Slowest relaxation of collisions that conserve two charges

N particles react by
A + C ⇌ 2B, k = 1 forward, 4 back
A + E ⇌ B + D, k = 1 forward, 2 back
A + F ⇌ B + E, k = 1 forward, 4 back
A + F ⇌ C + D, k = 1 forward, 2 back
B + E ⇌ C + D, k = 2 forward, 1 back
B + F ⇌ C + E, k = 1 forward, 1 back
D + F ⇌ 2E, k = 1 forward, 2 back
at rates k·nn′/N, or k·n(n − 1)/N for like reactants. Bound the master equation's least nonzero decay rate Δ, over all compositions, as N → ∞.

All bounds are rounded outwards (lower ones down, upper ones up). The percentage width comes from the printed bounds.

Write dp/dt = −Hp/N. Detailed balance holds at A:B:C:D:E:F = 2:1:2:1:1:2, so H is similar to a sum of positive terms hᵢⱼ, one for each pair of particles. It conserves n(B) + 2n(C) − 2n(D) − n(E) and n(B) + 2n(C) − n(D) + n(F). Two particles: H = [[1,−8], [−1,8]] on AC,BB; H = [[1,−2], [−1,2]] on AE,BD; H = [[2,−4,−2], [−1,6,−1], [−1,−2,3]] on AF,BE,CD; H = [[1,−1], [−1,1]] on BF,CE; H = [[1,−4], [−1,4]] on DF,EE; and H = 0 on any other pair. So a pair term has norm 9.

Upper bounds. The fractions obey a′ = −ac − ae − 2af + 4b² + 2bd + 4be + 2cd, b′ = 2ac + ae + af − 8b² − 2bd − 6be − bf + cd + ce, c′ = −ac + af + 4b² + 2be + bf − 3cd − ce, d′ = ae + af − 2bd + 2be − 3cd − df + 2e², e′ = −ae + af + 2bd − 6be + bf + cd − ce + 2df − 4e², f′ = −2af + 4be − bf + 2cd + ce − df + 2e². Near an equilibrium, linear observables are eigenfunctions up to an error of order 1/√N, so each nonzero eigenvalue x of the linearized dynamics is at least Δ. Among the species present, its matrix is minus the Jacobian. For absent species it is instead minus the rate matrix of one such particle in that background, which counts as lost when a reaction leaves two of them. A search for equilibria with low x gave these examples. By composition A:B:C:D:E:F,
1:0:0:0:0:0 has [[0,0,0,0,0,0], [0,0,0,0,0,0], [0,0,1,0,0,0], [0,0,0,0,0,0], [0,0,0,0,1,0], [0,0,0,0,0,2]], x³(x − 1)²(x − 2) = 0, so Δ ≤ 1.
0:0:1:0:0:0 has [[1,0,0,0,0,0], [0,0,0,0,0,0], [0,0,0,0,0,0], [0,0,0,3,0,0], [0,0,0,0,1,0], [0,0,0,0,0,0]], x³(x − 1)²(x − 3) = 0, so Δ ≤ 1.
0:0:0:1:0:0 has [[0,0,0,0,0,0], [0,2,0,0,0,0], [0,0,3,0,0,0], [0,0,0,0,0,0], [0,0,0,0,0,0], [0,0,0,0,0,1]], x³(x − 1)(x − 2)(x − 3) = 0, so Δ ≤ 1.
0:0:0:0:0:1 has [[2,0,0,0,0,0], [0,1,0,0,0,0], [0,0,0,0,0,0], [0,0,0,1,0,0], [0,0,0,0,0,0], [0,0,0,0,0,0]], x³(x − 1)²(x − 2) = 0, so Δ ≤ 1.
1:0:0:1:0:0 has [[0,0,0,0,0,0], [0,2,0,0,−1,0], [0,0,4,0,0,−1], [0,0,0,0,0,0], [0,−2,0,0,1,0], [0,0,−2,0,0,3]]/2, x³(x − 1)(2x − 3)(2x − 5) = 0, so Δ ≤ 1.
0:0:1:0:0:1 has [[3,0,0,−2,0,0], [0,1,0,0,−1,0], [0,0,0,0,0,0], [−1,0,0,4,0,0], [0,−1,0,0,1,0], [0,0,0,0,0,0]]/2, x³(x − 1)²(2x − 5) = 0, so Δ ≤ 1.

Lower bounds. H² sums products of pair terms that coincide (≥ 0), share one particle (T) or are disjoint (R ≥ 0). If T + tR ≥ κH for n particles and some fixed t, averaging over the n-subsets of N particles gives T + tR(n − 3)/(N − 3) ≥ κH(N − 2)/(n − 2). For large N the left side is at most H², so Δ ≥ κ/(n − 2). For n = 3, κ is the least generalized eigenvalue away from the zero mode. On the classes of connected states on which H acts, leaving out repeated spectra:
AAC,ABB: H = [[2,−8], [−2,8]], T = [[2,−8], [−2,8]], κ = 1
AAF,ABE,ACD,BBD: H = [[4,−4,−2,0], [−2,7,−1,−4], [−2,−2,4,−8], [0,−1,−1,12]], T = [[8,−12,−6,32], [−6,18,4,−56], [−6,8,8,−48], [4,−14,−6,72]], 7κ³ − 64κ² + 121κ − 62 = 0, κ = 0.8930
ABC,BBB: H = [[1,−24], [−1,24]], T = [[16,−384], [−16,384]], κ = 16
ABF,ACE,BBE,BCD: H = [[3,−1,−8,−2], [−1,3,−8,−2], [−1,−1,20,−1], [−1,−1,−4,5]], T = [[8,6,−112,0], [6,6,−96,0], [−14,−12,264,−14], [0,0,−56,14]], 4κ³ − 63κ² + 136κ − 28 = 0, κ = 0.2300
ACF,BBF,BCE,CCD: H = [[3,−8,−4,−4], [−1,10,−1,0], [−1,−2,7,−2], [−1,0,−2,6]], T = [[6,−24,4,−16], [−3,34,−11,6], [1,−22,15,−8], [−4,12,−8,18]], 23κ³ − 180κ² + 393κ − 230 = 0, κ = 0.9446
ADE,BDD: H = [[1,−4], [−1,4]], T = [[2,−8], [−2,8]], κ = 2
ADF,AEE,BDE,CDD: H = [[3,−4,−4,−4], [−1,6,−2,0], [−1,−2,8,−2], [−1,0,−2,6]], T = [[6,−8,0,−16], [−2,18,−18,8], [0,−18,28,−10], [−4,8,−10,18]], 15κ³ − 124κ² + 279κ − 158 = 0, κ = 0.8623
AEF,BDF,BEE,CDE: H = [[3,−2,−8,−2], [−1,4,−4,−1], [−1,−1,16,−1], [−1,−1,−4,4]], T = [[8,2,−80,2], [1,10,−48,0], [−10,−12,168,−10], [1,0,−40,8]], 25κ³ − 340κ² + 868κ − 604 = 0, κ = 1.261
AFF,BEF,CDF,CEE: H = [[4,−4,−2,0], [−2,7,−1,−2], [−2,−2,4,−4], [0,−1,−1,6]], T = [[8,−12,−6,16], [−6,17,2,−18], [−6,4,8,−16], [4,−9,−4,18]], 7κ³ − 45κ² + 71κ − 31 = 0, κ = 0.7572
DEF,EEE: H = [[1,−12], [−1,12]], T = [[8,−96], [−8,96]], κ = 8
So Δ ≥ 0.230.
For n = 4, t = 1, κ is the least generalized eigenvalue away from the zero mode. On the worst classes of connected states on which H acts, leaving out repeated spectra:
AABF,AACE,ABBE,ABCD,BBBD: H = [[5,−1,−8,−2,0], [−1,5,−8,−2,0], [−2,−2,21,−1,−6], [−2,−2,−4,6,−24], [0,0,−1,−1,30]], T + R = [[24,12,−136,−6,96], [12,20,−120,−6,96], [−34,−30,324,−6,−264], [−6,−6,−24,44,−624], [4,4,−44,−26,696]], 48κ⁴ − 2087κ³ + 26348κ² − 96206κ + 95800 = 0, κ = 1.641
ABCF,ACCE,BBBF,BBCE,BCCD: H = [[4,−2,−24,−8,−4], [−1,5,0,−8,−2], [−1,0,27,−1,0], [−1,−2,−3,21,−2], [−1,−1,0,−4,8]], T + R = [[33,6,−504,−88,−16], [3,20,48,−120,0], [−21,4,534,−38,6], [−11,−30,−114,318,−36], [−4,0,36,−72,46]], 334κ⁴ − 13841κ³ + 178305κ² − 747936κ + 812116 = 0, κ = 1.664
AFFF,BEFF,CDFF,CEEF: H = [[6,−4,−2,0], [−3,8,−1,−2], [−3,−2,5,−4], [0,−2,−2,6]], T + R = [[24,−24,−12,16], [−18,36,4,−20], [−18,8,18,−20], [12,−20,−10,24]], 4κ³ − 43κ² + 128κ − 112 = 0, κ = 1.645
So Δ ≥ 0.820.

Lower bounds on Δ as n grows. Knabe's version uses only the n-particle gap ε and the pair term's norm, and the other columns are κ/(n − 2):
n | largest matrix | gap ε of H ≥ | Knabe (ε − 9)/(n − 2) | t = 0 | t = 1 | t = 100 | seconds
3 | 4 | 3 | none | 0.230 | 0.230 | 0.230 | 0.1
4 | 8 | 4 | none | 0.596 | 0.820 | 0.822 | 0.2
5 | 10 | 5 | none | 0.765 | 0.858 | 0.858 | 0.3
7 | 20 | 7 | none | 0.890 | 0.892 | 0.897 | 0.8
10 | 47 | 10 | 1/8 | 0.906 | 0.908 | 0.911 | 2

So 0.911 ≤ Δ ≤ 1, a width of 8.9% of the upper bound. A worst state (uncertified) at n = 10, t = 100 has mean composition 4:1:25:1:9:60%, against 0:0:50:0:0:50% for the nearest tied best equilibrium above.